Bottom of the lowest band, from local energies, in a rectangular lattice with plane group p2mm

A particle in the infinite continuum has H = −∇² + V, where

V = 0.2 C₁ + 0.1 C₂
C₁ = cos x
C₂ = cos x cos y

The coordinates are the phases bᵢ·r of the cell's reciprocal basis, so ∇² = ∂x² + 2∂y², with energies in units of ħ²b₁²/2m. Reciprocal vectors G = (h, j) have integer entries, and |G|² = h² + 2j². Bound the least energy E₀, which is measured from V's mean.

Bounds are rounded outwards (lower ones down, upper ones up). Percentages come from the printed numbers.

Term by term, V ≥ v = −(0.2×1 + 0.1×1) = −0.3. To improve on E₀ ≥ −0.3, write H = (∇ + ∇S)†·(∇ + ∇S) + ε, with S real and periodic. Here ε = V + ∇²S − |∇S|² is the local energy of exp(−S). The first term is nonnegative and annihilates exp(−S), so min ε ≤ E₀ ≤ max ε (Barta).

Build S from C₁ and C₂. Each symmetrized wave C below has −∇²C = tC, so its coefficient in ∇Cᵢ·∇Cⱼ is that in CᵢCⱼ times (tᵢ + tⱼ − t)/2.

wave | t | size at most
C₁ | 1 | 1
C₂ | 3 | 1
C₃ = cos y | 2 | 1
C₄ = cos 2x | 4 | 1
C₅ = cos 2x cos y | 6 | 1
C₆ = cos 2y | 8 | 1
C₇ = cos 2x cos 2y | 12 | 1

C₁² = 1/2 + (1/2) C₄, so |∇C₁|² = 1/2 − (1/2) C₄
C₁C₂ = (1/2) C₃ + (1/2) C₅, so ∇C₁·∇C₂ = (1/2) C₃ − (1/2) C₅
C₂² = 1/4 + (1/4) C₄ + (1/4) C₆ + (1/4) C₇, so |∇C₂|² = 3/4 + (1/4) C₄ − (1/4) C₆ − (3/4) C₇

For S = s₁C₁ + s₂C₂, ε has mean −0.5 s₁² − 0.75 s₂², and its terms include C₁ times 0.2 − s₁ and C₂ times 0.1 − 3 s₂.

The coefficients 0.2 and 1/30 would make ∇²S cancel V. Tuned for a term-by-term estimate, S = 0.2 C₁ + 0.033 C₂ gives
ε = −0.02081675 + 0.001 C₂ − 0.0066 C₃ + 0.01972775 C₄ + 0.0066 C₅ + 0.00027225 C₆ + 0.00081675 C₇.
The waves add up to at most 0.03502 in size, so E₀ ≥ −0.0559.

Tuned for the true minimum, S = 0.17 C₁ + 0.038 C₂ gives
ε = −0.015533 + 0.03 C₁ − 0.014 C₂ − 0.00646 C₃ + 0.014089 C₄ + 0.00646 C₅ + 0.000361 C₆ + 0.001083 C₇.
At (π, π), ε ≈ −0.0440, and subdivision proves −0.0448 ≤ ε ≤ 0.045 everywhere.

Since min ε is concave in S, it can be maximized numerically, and then proved by subdivision. The listed waves join S in order of their terms' sizes in the last ε above. The shortfall is measured from the upper end of −0.02052766 ≤ E₀ ≤ −0.02052765, which Ritz's method and a Schur complement give in 508 fully symmetric functions (the ground state is positive, so it has that symmetry).

waves in S | rounded coefficients of C₁, C₂ | E₀ ≥ | relative shortfall | time
C₁ and C₂ | 0.17, 0.037 | −0.0446 | 117% | 22 ms
+ C₃, C₄ | 0.19, 0.031 | −0.0256 | 25% | 32 ms
+ C₅, C₆, C₇ | 0.20, 0.033 | −0.0223 | 8.6% | 30 ms
+ 7 more from the previous row's ε | 0.20, 0.033 | −0.020547 | 0.094% | 90 ms
+ 14 more from the previous row's ε | 0.20, 0.033 | −0.02052782 | 0.00083% | 0.1 s

Second-order perturbation theory gives −0.2²×(1/2)/1 − 0.1²×(1/4)/3 ≈ −0.02083, which is provably too low, by about 1.5% of |E₀|.

Scale V by λ, and compare the first row's bound and relative shortfall with those of the Schur complement on the 4 functions of least t, which lowers λV among the rest to a floor proved afresh for each λ. Barta's bounds use the unrounded coefficients.

λ | E₀ at most | floor of λV | rounded coefficients in S | Barta | Schur
1 | −0.02052765 | −0.3 | 0.17, 0.037 | −0.0446 (117%) | −0.0205322 (0.022%)
4 | −0.2795 | −1.2 | 0.43, 0.15 | −0.417 (49%) | −0.2828 (1.2%)
16 | −2.37 | −4.8 | 0.92, 0.45 | −2.73 (15%) | −2.91 (23%)

Barta's bound is the higher only at λ = 16.